Raising a lower bound one operator at a time: 5 electrons in 4 orbitals of nitrogen dioxide with its N–O3 bond stretched to 2.20 Å

Nitrogen dioxide (NO₂, SMILES O=N[O], with its heavy atoms numbered from the left), with its N–O3 bond stretched from 1.18 to 2.20 Å. It lies in the xy plane. Bond lengths in Å: O1–N 1.18. We keep 5 electrons in 4 atom-centred combinations of ROHF/cc-pVDZ orbitals of the doublet, and freeze the other 18. They are 1 = p(O1), 2 = p(N), 3 = pz(O3), 4 = p(O3).

Let a_p and b_p remove an up and a down electron from orbital p, and E_pq = a_p†a_q + b_p†b_q. Then H = Σ h_pq E_pq + ½ Σ (pq|rs) (E_pq E_rs − δ_qr E_ps) is defined by these rounded integrals, with h_pq = h_qp and (pq|rs) = (qp|rs) = (rs|pq). Any others are set to zero. That can drop small repulsion integrals, apart from their mean field, which we add to h. With that and the rounding, this H is only a model of the active space. Energies are in millihartree.
h11 = −2043, h22 = −1915, h33 = −1949, h44 = −1975, h12 = −167, h14 = −2, h24 = 24
(11|11) = 816, (11|22) = 387, (11|33) = 166, (11|44) = 174, (22|22) = 732, (22|33) = 237, (22|44) = 262, (33|33) = 796, (33|44) = 718, (44|44) = 799
(12|12) = 5, (24|24) = 3, (34|34) = 40
(11|24) = 3, (22|24) = 7, (33|12) = −3, (33|14) = −5, (33|24) = 11, (44|12) = −4, (44|14) = −6, (44|24) = 13

E₀ is the lowest energy of this finite-basis H for 5 electrons with total spin 1/2. ⟨H⟩ is linear in the moments γ_pq = ⟨E_pq⟩ and Γ(pq|rs) = ⟨E_pq E_rs⟩ − δ_qr γ_ps, the spin-free one- and two-electron reduced density matrices (RDMs). As H is real, we can take the state to be real, with γ_pq = γ_qp and Γ(pq|rs) = Γ(rs|pq) = Γ(qp|sr). Minimizing ⟨H⟩ over all values of the moments that meet a chosen set of necessary conditions is a semidefinite program, and gives a lower bound (the variational 2-RDM method, or bootstrap).

Our operators are the excitations E_pq, the triplet excitations M_pq = √6 b_p†a_q, the singlet pairs S_pq = b_q a_p + b_p a_q, the triplet pairs T_pq = √6 a_q a_p, the hole pairs S† and T†, and c_p = √2 a_p and c†. The square roots only clear fractions. Averaging a state over all directions of its spin leaves γ and Γ unchanged, so we always do so, for trial states too. Then γ and Γ determine the averages of our operators' products. Normal ordering gives
⟨E_pq†E_rs⟩ = δ_pr γ_qs + Γ(qp|rs)
⟨M_pq†M_rs⟩ = 3δ_pr γ_qs − Γ(qp|rs) − 2Γ(qs|rp)
⟨S_pq†S_rs⟩ = Γ(pr|qs) + Γ(ps|qr)
⟨T_pq†T_rs⟩ = Γ(pr|qs) − Γ(ps|qr)
For holes, add 2δ_pq w_rs + 2δ_rs w_pq − δ_ps w_rq − δ_rq w_ps to each Γ(pq|rs), where w = δ − γ.

The N-representability conditions that we impose are:
- Sum rules, two for the number of electrons and one for the total spin: R = Σ γ_pp − 5, R_pq = Σ_r Γ(pq|rr) − 4γ_pq and V = Σ Γ(pq|qp) + 4 are zero.
- Box bounds: 0 ≤ γ_pp ≤ 2, 0 ≤ Γ(pp|qq) ≤ 4, and any other γ is within ±1 and Γ within ±2.
- ⟨A†A⟩ ≥ 0 for each single operator A above.
- The square O†O has ⟨O†O⟩ ≥ 0 for every real combination O of the operators in a chosen basis, so that their moment matrix ⟨A†B⟩ is positive semidefinite. It has a block for each type of operator, and the constant 1 counts as type E. Complete blocks give the P (S, T), Q (S†, T†) and G (E, M) conditions.

This H is small enough to diagonalize, so we do that first. To make a trial state, we take the main kets of the exact lowest state, and optimize and round their amplitudes. This trial state, which we don't normalize, gives an upper bound. In its kets, pq creates the singlet pair a_p†b_q† + a_q†b_p†, pp creates a_p†b_p†, and a lone p creates a_p†.
ψ = 50|11 24 3⟩ − 29|14 22 3⟩ + 21|11 34 2⟩ − 12|22 34 1⟩ − 10|11 44 3⟩ − 7|12 44 3⟩ − 6|11 22 3⟩ − 2|22 44 3⟩
Its energy is U ≈ −6600.454. The orbitals hold 1.74, 1.23, 1.00 and 1.03 electrons. By the gap we mean U minus the lower bound, and by a gain or loss a rise or fall of the lower bound. We also solve with complete blocks beforehand, and use that bound and E₀ to judge our progress and decide when to stop.

We start from 41 operators, and add 3 by a quick search that, after each solve, takes the candidate with the highest estimated gain per operator. That gives this basis:
Complete blocks: c, c†
Block E: all but E13, E14, E23, E31 and E32
Block M: M11, M12, M21, M22, M33, M34, M43, M44
Block S: all but S13, S14, S23 and S24
Block S†: all but S13†, S14†, S23† and S24†
Block T: T12, T34
Block T†: T12†, T34†
The bound is then −6610.60.

At each step we look for single operators or small groups that would rule out the current minimizer, and shortlist them, mainly by cheap estimates that use ψ. We try each candidate by solving again, and keep the one that raises the bound most per operator. Those that we show or work through are picked afterwards: the winner, and a sample that favours large gains and violations. Choices are made before rounding, and ties or very near ties are broken arbitrarily. Gains, losses and computed bounds follow from the rounded gaps, so a very small gain or loss shows as zero. Moments, matrix entries, weights and other diagnostics are each rounded from unrounded values, so they can disagree in the last digits, or show as zero when small. Numbers are computed in floating point unless they are called proved. Proved bounds are rounded outwards, and the windows between them come from the printed numbers. By the minimizer we mean the optimal moments, taken near their analytic centre if they aren't unique.

The dual solution is a certificate: it writes ⟨H⟩ as the bound plus nonnegative terms, such as weighted squares. A term's slack is its value in ψ, so the slacks add up to the gap and show where the bound, or ψ, falls short. In a tight certificate, an operator's square can therefore have a large weight only if the operator nearly annihilates ψ. A certificate's split into squares isn't unique, so squares that we quote in different places can come from different splits. If a square averages to −v at the minimizer, forcing it up to zero should raise the bound by about kv²/2, where k is its stiffness. A new operator often gains more than that, since it allows other squares too. One extra solve gives the stiffness of every square: 1/k = gᵀ(∇²Φ)⁻¹g, where g is the gradient of that average with respect to the independent moments, and Φ = −μ Σ log det is the interior-point solver's barrier, summed over the blocks and scalar inequalities, at the central path's point with μ = gap/200.

Step 1. The gap is 10.15. We try 17 candidates, and show 9.
Terms with most slack, taking at most one from each block: the square of E22 + 0.68 E11 − 0.17 E21 − 2.25 + … with weight 323 has 3.7; the square of M22 + 0.82 M44 − 0.46 M21 + 0.33 M12 + … with weight 3.4 has 3.1.
The off-diagonal moments that lower the minimizer's energy most, relative to ψ, are γ24 = −0.44 (−0.30 in ψ; coefficient 48 in ⟨H⟩, counting every term with this moment), γ12 = 0.465 (0.446 in ψ; coefficient −334 in ⟨H⟩), Γ(24|33) = −0.42 (−0.30 in ψ; coefficient 22 in ⟨H⟩) and Γ(24|44) = −0.30 (−0.21 in ψ; coefficient 26 in ⟨H⟩).
add | lowest eigenvector of the enlarged matrix | eigenvalue −v | eigenvector's square in ψ | k | kv²/2 | gain
M14 | 0.7 M14 − 0.5 M11 + 0.3 M12 − 0.3 M21 + … | −0.86 | 0.048 | 0.63 | 0.23 | 0.17
M24 | 0.7 M24 + 0.6 M11 + 0.4 M21 − 0.2 M44 + … | −0.76 | 0.15 | 0.49 | 0.14 | 0.27
M24, M41, M42 | 0.6 M42 + 0.5 M11 + 0.3 M12 + 0.3 M24 + … | −1.2 | 0.20 | 0.082 | 0.06 | 2.50
M41, M42 | 0.7 M42 + 0.4 M11 + 0.4 M12 − 0.4 M41 + … | −1.1 | 0.22 | 0.12 | 0.07 | 1.66
S23 | 0.9 S34 + 0.4 S23 | −0.10 | 0.080 | 0.052 | <0.01 | 0.00
S24 | 0.6 S12 − 0.6 S22 − 0.4 S44 − 0.4 S24 + … | −0.29 | 0.055 | 26 | 1.1 | 0.70
S14† | 0.6 S14† + 0.5 S11† − 0.5 S12† + 0.3 S44† + … | −0.49 | 0.037 | 1.8 | 0.22 | 0.79
S24† | 0.6 S44† + 0.5 S22† − 0.5 S11† − 0.3 S24† + … | −0.14 | 0.016 | 44 | 0.43 | 1.15
T24† | 0.7 T12† + 0.7 T24† | −0.21 | 0.12 | 8.9 | 0.20 | 0.11
We keep S24†, which puts a singlet pair into p(N) and p(O3). To see why S44† and S24† go together, note that S44†|11 22 3⟩ = −S24†|11 24 3⟩. These kets have amplitudes −6 and 50 in ψ, so they cancel in S44† − 0.12 S24†. Its square averages to 0.0012 in ψ, against 0.027 for S44† alone. The new certificate has S24† in the square of S44† + 0.54 S22† − 0.24 S24† − 0.21 S11† + …, with weight 11, and its cross terms with S24† supply 17 of the coefficient 48 of γ24 in ⟨H⟩.

Step 2. The gap is 9.00. We try 16 candidates, and show 9.
Slack in each block or other part of the certificate, leaving out any that rounds to zero: single operators 0.5, E 3.8, M 3.4, S 0.7, S† 0.6.
(a) The minimizer has Γ(24|44) = −0.34 (−0.21 in ψ; coefficient 26 in ⟨H⟩) and Γ(22|24) = −0.26 (−0.15 in ψ; coefficient 14 in ⟨H⟩). For A = S44, B = S22, C = S24 and D = S12,
⟨A†A⟩ = 2Γ(44|44) = 0.29
⟨A†B⟩ = 2Γ(24|24) = 0.01, ⟨B†B⟩ = 2Γ(22|22) = 0.95
⟨A†C⟩ = 2Γ(24|44) = −0.68, ⟨B†C⟩ = 2Γ(22|24) = −0.53, ⟨C†C⟩ = Γ(22|44) + Γ(24|42) = 1.66
⟨A†D⟩ = 2Γ(14|24) = −0.01, ⟨B†D⟩ = 2Γ(12|22) = 0.83, ⟨C†D⟩ = Γ(12|24) + Γ(14|22) = 0.02, ⟨D†D⟩ = Γ(11|22) + Γ(12|21) = 1.00
So O = A + 0.7B + 0.6C − 0.5D has ⟨O†O⟩ = −0.23, against 0.18 in ψ.
Adding S24 would give the enlarged matrix the lowest eigenvalue −0.16, whose eigenvector's square has stiffness 150, which suggests a gain of 1.9. It gains 2.48.
(b) The minimizer has Γ(24|44) = −0.34 (−0.21 in ψ; coefficient 26 in ⟨H⟩) and Γ(24|42) = 0.42 (0.20 in ψ; coefficient 3 in ⟨H⟩). For A = M24, B = M11 and C = M44,
⟨A†A⟩ = 3γ44 − 2Γ(22|44) − Γ(24|42) = 0.28
⟨A†B⟩ = −Γ(11|24) − 2Γ(12|41) = 0.08, ⟨B†B⟩ = 3γ11 − 3Γ(11|11) = 0.82
⟨A†C⟩ = −3Γ(24|44) = 1.02, ⟨B†C⟩ = −Γ(11|44) − 2Γ(14|41) = −0.69, ⟨C†C⟩ = 3γ44 − 3Γ(44|44) = 2.76
So O = A − 0.4B − 0.4C has ⟨O†O⟩ = −0.25, against 0.46 in ψ.
Adding M24 would give eigenvalue −0.37 and stiffness 3.8, so we expect 0.26. It gains 1.86.
Gains from other candidates: E14 → 0.41; E32 → 0.00; M41 and M42 → 1.70; M42 → 0.77; S23 → 0.00; S13† and S23† → 0.00; T14† → 0.43.
We keep S24, which takes a singlet pair from p(N) and p(O3). The new certificate has S24 in the square of S12 − 0.98 S22 − 0.34 S44 − 0.3 S24 + …, with weight 22, and its cross terms with S24 supply 8.8 of the coefficient 26 of Γ(24|44) in ⟨H⟩.

Step 3. The gap is 6.52. We try 14 candidates, and show 10.
(a) The minimizer has Γ(11|24) = −0.72 (−0.54 in ψ; coefficient 6 in ⟨H⟩) and γ11 = 1.729 (1.739 in ψ). For A = M11, B = M21 and C = M41,
⟨A†A⟩ = 3γ11 − 3Γ(11|11) = 0.804
⟨A†B⟩ = −3Γ(11|12) = −1.332, ⟨B†B⟩ = 3γ11 − 2Γ(11|22) − Γ(12|21) = 2.24
⟨A†C⟩ = −3Γ(11|14) = −0.44, ⟨B†C⟩ = −2Γ(11|24) − Γ(12|41) = 1.24, ⟨C†C⟩ = 3γ11 − 2Γ(11|44) − Γ(14|41) = 2.16
So O = A + 0.7B − 0.2C has ⟨O†O⟩ = −0.048, against 0.11 in ψ.
Adding M41 would give eigenvalue −0.054 and stiffness 30, so we expect 0.04. It gains 0.20.
(b) The minimizer has Γ(12|41) = 0.20 (0.36 in ψ; coefficient 0 in ⟨H⟩) and Γ(11|24) = −0.72 (−0.54 in ψ; coefficient 6 in ⟨H⟩). For A = M11, B = M21 and C = M42,
⟨A†A⟩ = 3γ11 − 3Γ(11|11) = 0.80
⟨A†B⟩ = −3Γ(11|12) = −1.33, ⟨B†B⟩ = 3γ11 − 2Γ(11|22) − Γ(12|21) = 2.24
⟨A†C⟩ = −Γ(11|24) − 2Γ(12|41) = 0.33, ⟨B†C⟩ = −3Γ(12|42) = 0.42, ⟨C†C⟩ = 3γ22 − 2Γ(22|44) − Γ(24|42) = 0.75
So O = A + 0.6B − 0.6C has ⟨O†O⟩ = −0.42, against 0.40 in ψ.
Adding M42 would give eigenvalue −0.35 and stiffness 0.41, so we expect 0.03. It gains 1.11.
Gains from other candidates: E14 → 0.60; M14 → 1.01; M24 → 1.20; S14 → 0.41; S13† and S23† → 0.00; S14† → 0.83; T14† → 0.54; T24† → 0.11.
We keep M24, which moves an electron from p(O3) to p(N) and flips its spin.

Step 4. The gap is 5.32. We try 15 candidates.
Off the diagonal, the energy is lowered most by γ24 = −0.39 (−0.30 in ψ; coefficient 48 in ⟨H⟩), Γ(24|44) = −0.27 (−0.21 in ψ; coefficient 26 in ⟨H⟩) and γ12 = 0.451 (0.446 in ψ; coefficient −334 in ⟨H⟩).
As a check, we then solve for each operator not yet in block E, with these gains: E13 → 0.00; E14 → 0.25; E23 → 0.00; E31 → 0.00; E32 → 0.06.
And for each not yet in block M: M13 → 0.00; M14 → 0.20; M23 → 0.00; M31 → 0.00; M32 → 0.00; M41 → 0.10; M42 → 0.28.
And for each not yet in block S: S13 → 0.00; S14 → 0.12; S23 → 0.03.
And for each not yet in block S†: S13† → 0.00; S14† → 0.26; S23† → 0.05.
And for each not yet in block T†: T13† → 0.00; T14† → 0.07; T23† → 0.00; T24† → 0.41.
The best of these is also the best of our candidates. We keep T24†, which puts a triplet pair into p(N) and p(O3).

Step 5. The gap is 4.91. We try 18 candidates, and show 6.
Terms with most slack: the square of M24 − 0.48 M44 − 0.26 M11 + 0.2 M12 + … with weight 6.5 has 2.8.
The minimizer has Γ(24|42) = 0.43 (0.20 in ψ; coefficient 3 in ⟨H⟩) and Γ(14|42) = −0.85 (−0.72 in ψ; coefficient 0 in ⟨H⟩). For A = M42, B = M41, C = M33 and D = M44,
⟨A†A⟩ = 3γ22 − 2Γ(22|44) − Γ(24|42) = 0.789
⟨A†B⟩ = 3γ12 − 2Γ(12|44) − Γ(14|42) = 1.217, ⟨B†B⟩ = 3γ11 − 2Γ(11|44) − Γ(14|41) = 2.19
⟨A†C⟩ = −2Γ(23|34) − Γ(24|33) = 0.24, ⟨B†C⟩ = −2Γ(13|34) − Γ(14|33) = −0.19, ⟨C†C⟩ = 3γ33 − 3Γ(33|33) = 2.99
⟨A†D⟩ = 3γ24 − 3Γ(24|44) = −0.36, ⟨B†D⟩ = 3γ14 − 3Γ(14|44) = 0.24, ⟨C†D⟩ = −Γ(33|44) − 2Γ(34|43) = 0.96, ⟨D†D⟩ = 3γ44 − 3Γ(44|44) = 2.83
So O = A − 0.6B − 0.2C + 0.2D has ⟨O†O⟩ = −0.070, against 0.47 in ψ.
Adding M41 and M42 would give eigenvalue −0.11 and stiffness 0.18, so we expect less than 0.01. They gain 0.33, and separately they gain 0.19 and 0.00.
Other candidates:
add | eigenvector | −v | in ψ | k | kv²/2 | gain
E14 | 0.7 E14 + 0.4 E33 − 0.4 E11 + 0.3 E24 + … | −0.051 | 0.0015 | 240 | 0.31 | 0.32
M14 | 0.7 M14 + 0.6 M11 + 0.4 M21 + 0.08 M12 + … | −0.084 | 0.035 | 7.8 | 0.03 | 0.30
S14 | 0.6 S12 − 0.5 S44 − 0.5 S22 + 0.2 S14 + … | −0.016 | 0.0037 | 18 | <0.01 | 0.39
S23 | S34 + 0.3 S23 | −0.052 | 0.040 | 48 | 0.06 | 0.10
S14† | 0.6 S11† − 0.6 S14† − 0.3 S24† − 0.2 S44† + … | −0.075 | 0.0004 | 10 | 0.03 | 0.31
We keep S14, which takes a singlet pair from p(O1) and p(O3).

Step 6. The gap is 4.52. We try 19 candidates, and show 7.
(a) The minimizer has Γ(14|42) = −0.86 (−0.72 in ψ; coefficient 0 in ⟨H⟩) and Γ(24|33) = −0.38 (−0.30 in ψ; coefficient 22 in ⟨H⟩). For A = E14, B = E24, C = E33 and D = E11,
⟨A†A⟩ = γ44 + Γ(14|41) = 0.496
⟨A†B⟩ = Γ(14|42) = −0.858, ⟨B†B⟩ = γ44 + Γ(24|42) = 1.475
⟨A†C⟩ = Γ(14|33) = 0.207, ⟨B†C⟩ = Γ(24|33) = −0.384, ⟨C†C⟩ = γ33 + Γ(33|33) = 1.009
⟨A†D⟩ = γ14 + Γ(11|14) = 0.437, ⟨B†D⟩ = Γ(11|24) = −0.668, ⟨C†D⟩ = Γ(11|33) = 1.742, ⟨D†D⟩ = γ11 + Γ(11|11) = 3.22
So O = A + 0.6B + 0.5C − 0.3D has ⟨O†O⟩ = −0.028, against 0.010 in ψ.
Adding E14 would give eigenvalue −0.031 and stiffness 350, so we expect 0.17. It gains 0.22.
(b) The minimizer has Γ(11|14) = 0.22 (0.16 in ψ; coefficient 0 in ⟨H⟩). For A = M11, B = M14 and C = M21,
⟨A†A⟩ = 3γ11 − 3Γ(11|11) = 0.776
⟨A†B⟩ = 3γ14 − 3Γ(11|14) = −0.004, ⟨B†B⟩ = 3γ44 − 2Γ(11|44) − Γ(14|41) = 0.07
⟨A†C⟩ = −3Γ(11|12) = −1.317, ⟨B†C⟩ = −3Γ(12|14) = −0.120, ⟨C†C⟩ = 3γ11 − 2Γ(11|22) − Γ(12|21) = 2.26
So O = A + 0.8B + 0.6C has ⟨O†O⟩ = −0.068, against 0.090 in ψ.
Adding M14 would give eigenvalue −0.066 and stiffness 3.7, so we expect 0.01. It gains 0.22.
Gains from other candidates: S13 → 0.00; S23 → 0.17; S14† → 0.21; T13† and T23† → 0.00; T14† → 0.10.
We keep E14, which moves an electron from p(O3) to p(O1). The operator E14 + 0.6 E24 puts an electron into the bonding combination of p(O1) and p(N), φ1 + 0.6φ2 (where φ_p is orbital p), which already holds 2.00 electrons. So its square averages to only 0.0026 in ψ, against 0.42 for E14 alone. The new certificate has E14 in the square of E14 + 0.56 E24 − 0.33 E11 + 0.68 + …, with weight 24.

Step 7. The gap is 4.30. We try 15 candidates, and show 8.
(a) The minimizer has Γ(24|33) = −0.37 (−0.30 in ψ; coefficient 22 in ⟨H⟩), Γ(23|34) = 0.06 (0.10 in ψ; coefficient 0 in ⟨H⟩), Γ(34|43) = −0.999 (−0.976 in ψ; coefficient 40 in ⟨H⟩), Γ(22|33) = 1.23, Γ(23|32) = −0.25 and Γ(33|44) = 1.034. For O = S34 + 0.3 S23,
⟨O†O⟩ = [Γ(33|44) + Γ(34|43)] + 0.09[Γ(22|33) + Γ(23|32)] + 0.6[Γ(23|34) + Γ(24|33)] = 0.035 + 0.088 − 0.186 = −0.063, against 0.045 in ψ.
Adding S23 would give eigenvalue −0.060 and stiffness 15, so we expect 0.03. It gains 0.15.
(b) The minimizer has γ24 = −0.37 (−0.30 in ψ; coefficient 48 in ⟨H⟩), γ22 = 1.22 and γ44 = 1.034. For O = E34 + 0.3 E32,
⟨O†O⟩ = [γ44 + Γ(34|43)] + 0.09[γ22 + Γ(23|32)] + 0.6[γ24 + Γ(23|34)] = 0.035 + 0.087 − 0.186 = −0.064, against 0.045 in ψ.
Adding E32 would give eigenvalue −0.061 and stiffness 15, so we expect 0.03. It gains 0.17.
Gains from other candidates: M41 and M42 → 0.01; S13 → 0.00; S13 and S23 → 0.15; S13† and S23† → 0.01; S14† → 0.03; S23† → 0.01.
We keep E32, which moves an electron from p(N) to pz(O3). Note that E34|11 44 3⟩ = E32|11 24 3⟩. These kets have amplitudes −10 and 50 in ψ, so they cancel in E34 + 0.2 E32. Its square averages to 0.024 in ψ, against 0.055 for E34 alone. The new certificate has E32 in the square of E34 + 0.52 E43 + 0.19 E32, with weight 8.7.

Step 8. The gap is 4.13. We try 16 candidates, and show 10.
add | eigenvector | −v | in ψ | k | kv²/2 | gain
E13, E23 | 0.7 E43 − 0.5 E13 − 0.4 E23 − 0.1 E34 + … | −0.10 | 0.009 | 0.017 | <0.01 | 0.67
E23 | E43 − 0.2 E23 + … | −0.038 | 0.025 | 760 | 0.55 | 0.67
M41 | 0.7 M12 − 0.5 M11 − 0.5 M24 − 0.05 M41 + … | −0.0038 | 0.081 | 110 | <0.01 | 0.05
M42 | 0.7 M12 − 0.5 M11 + 0.3 M22 − 0.09 M42 + … | −0.0033 | 0.052 | 2500 | 0.01 | 0.05
S13 | S34 − 0.2 S13 | −0.0093 | 0.052 | 0.062 | <0.01 | 0.00
S13, S23 | S34 − 0.2 S13 + 0.2 S23 | −0.041 | 0.028 | 0.069 | <0.01 | 0.00
S13†, S23† | 0.7 S34† − 0.5 S13† − 0.4 S23† | −0.10 | 0.009 | 0.017 | <0.01 | 0.71
S14† | 0.7 S33† + 0.6 S14† + 0.3 S24† + 0.09 S22† + … | −0.038 | <0.0001 | 15 | 0.01 | 0.02
S23† | S34† − 0.2 S23† | −0.040 | 0.025 | 720 | 0.58 | 0.70
T13†, T23† | 0.9 T13† + 0.5 T23† − 0.06 T34† | −0.0032 | 0.0076 | 1.0 | <0.01 | 0.00
We keep S23†, which puts a singlet pair into p(N) and pz(O3). Note that S34†|11 22 3⟩ = −S23†|11 24 3⟩. These kets have amplitudes −6 and 50 in ψ, so they cancel in S34† − 0.12 S23†. Its square averages to 0.013 in ψ, against 0.024 for S34† alone. The new certificate has S23† in the square of S34† − 0.15 S23†, with weight 23.

With 8 operators added, the bound is −6603.88 and the gap is 3.43. We stop here, because little is left to gain in this way.

To judge what completing one block would gain, we can add up kv²/2 over the negative eigenvectors that it would have at the last minimizer:
block | lowest eigenvalue | Σ kv²/2 | gain
E | −0.067 | <0.01 | 0.40
M | −0.051 | <0.01 | 0.29
S | −0.048 | <0.01 | 0.00
S† | −0.054 | 0.01 | 0.05
T | 0.0059 | 0 | 0.00
T† | −0.0015 | <0.01 | 0.01
Completing every block, which gives all of P, Q and G, would leave a gap of 2.888. Adding the T1 and T2 conditions as well, ⟨O†O + OO†⟩ ≥ 0 for every cubic O, would leave 0.176.

Every eigenstate is also stationary, with ⟨[H, E_pq]⟩ = 0, which is linear in the same moments.
This is what the most violated of these conditions would have gained at step 3, where the gap was 6.52 and our choice gained 1.20:
condition | value at the minimizer | gain
⟨[H, E14]⟩ = 0 | 16 | 0.00
⟨[H, E24]⟩ = 0 | −0.71 | 0.00
Imposing them for all p and q gains 0.00 at that step, 0.00 with the final basis, and 0.000 with complete blocks.

For a proof in whole numbers, we take the conditions that we chose, and leave out operators or split blocks wherever that loses little. We then search for whole numbers near their sum-of-squares certificate for 20⟨H⟩, by lattice reduction and simulated annealing, having found nothing good enough for 10⟨H⟩. Each Gram matrix Z below is given by its lower triangle. It is positive semidefinite, since in Gaussian elimination no pivot is negative, and a zero pivot has only zeros beside it, and so Σ Z_AB ⟨A†B⟩ ≥ 0.

1: 28950
E22: −12783 5945
E11: −8086 3321 2578
E12: 1062 −66 −748 768
E21: 3100 −1558 −684 −140 467
E44: −597 233 37 57 −95 255
E42: 1628 −715 −492 102 165 12 102
E14: 300 −71 −138 116 1 −20 19 46
E24: −843 417 216 21 −110 −18 −52 17 44
E41: −1026 488 270 −3 −129 0 −61 −4 37 42
Pivots: 28950, 301, 113, 67, 0.62, 0.22, 0.04, 23, 0.33, 0.12

E34: 326
E32: 88 24
Pivots: 326, 0.25

M11: 283
M21: 157 90
M24: 20 21 66
M12: −27 −6 30 31
M44: 14 0 −34 −26 24
M33: −9 −4 6 4 −4 1
Pivots: 283, 2.9, 31, 0.58, 0.05, 0

S12: 729
S22: −648 576
S11: −216 192 64
S24: −108 96 32 16
S14: 54 −48 −16 −8 4
Pivots: 729, 0, 0, 0, 0

S11†: 4942
S12†: 1157 2302
S22†: −106 1490 1189
S33†: 0 0 0 492
S44†: 2 −28 41 200 416
S24†: −31 −15 −28 0 −69 17
Pivots: 4942, 2031, 57, 492, 266, 0.28

S34†: 494
S23†: −76 12
Pivots: 494, 0.31

T12†: 4009
T24†: 152 17
Pivots: 4009, 11

Single squares, with |O|² = O†O: 49|S33|²
Sum rules: −9049 R − 3563 R11 − 120 R12 − 200 R14 − 2137 R22 + 604 R24 + 6865 R33 + 6993 R44 − 18 V
Subtract the averages of all these from 20⟨H⟩. For example, these coefficients of 20⟨H⟩ split as follows:
γ12: −6680 = 3590 (E) − 162 (M) − 10588 (S†) + 480 (sum rules)
γ24: 960 = 2836 (E) + 540 (S†) − 2416 (sum rules)
Γ(12|21): 100 = 1235 (E) − 121 (M) + 729 (S) + 2302 (S†) − 4009 (T†) − 36 (sum rules)
Γ(12|44): −160 = −76 (E) + 52 (M) − 16 (S) − 120 (sum rules)
Γ(24|33): 440 = −12 (M) − 152 (S†) + 604 (sum rules)
Γ(24|44): 520 = −12 (E) + 204 (M) − 276 (S†) + 604 (sum rules)
Γ(34|43): 800 = 326 (E) + 16 (M) + 494 (S†) − 36 (sum rules)
The remainder is −132085 − 2Γ(12|41) + 34Γ(33|33), which by the box bounds is at least −132089.
So E₀ ≥ −132089/20. The computed bound was −6603.88, so this shorter proof gives up 0.57.

With the trial state, we have proved −6604.45 ≤ E₀ ≤ −6600.45, a window of 4.00. Our earlier diagonalization gave E₀ ≈ −6600.63, so the lower bound is off by 3.82 and the upper by 0.18.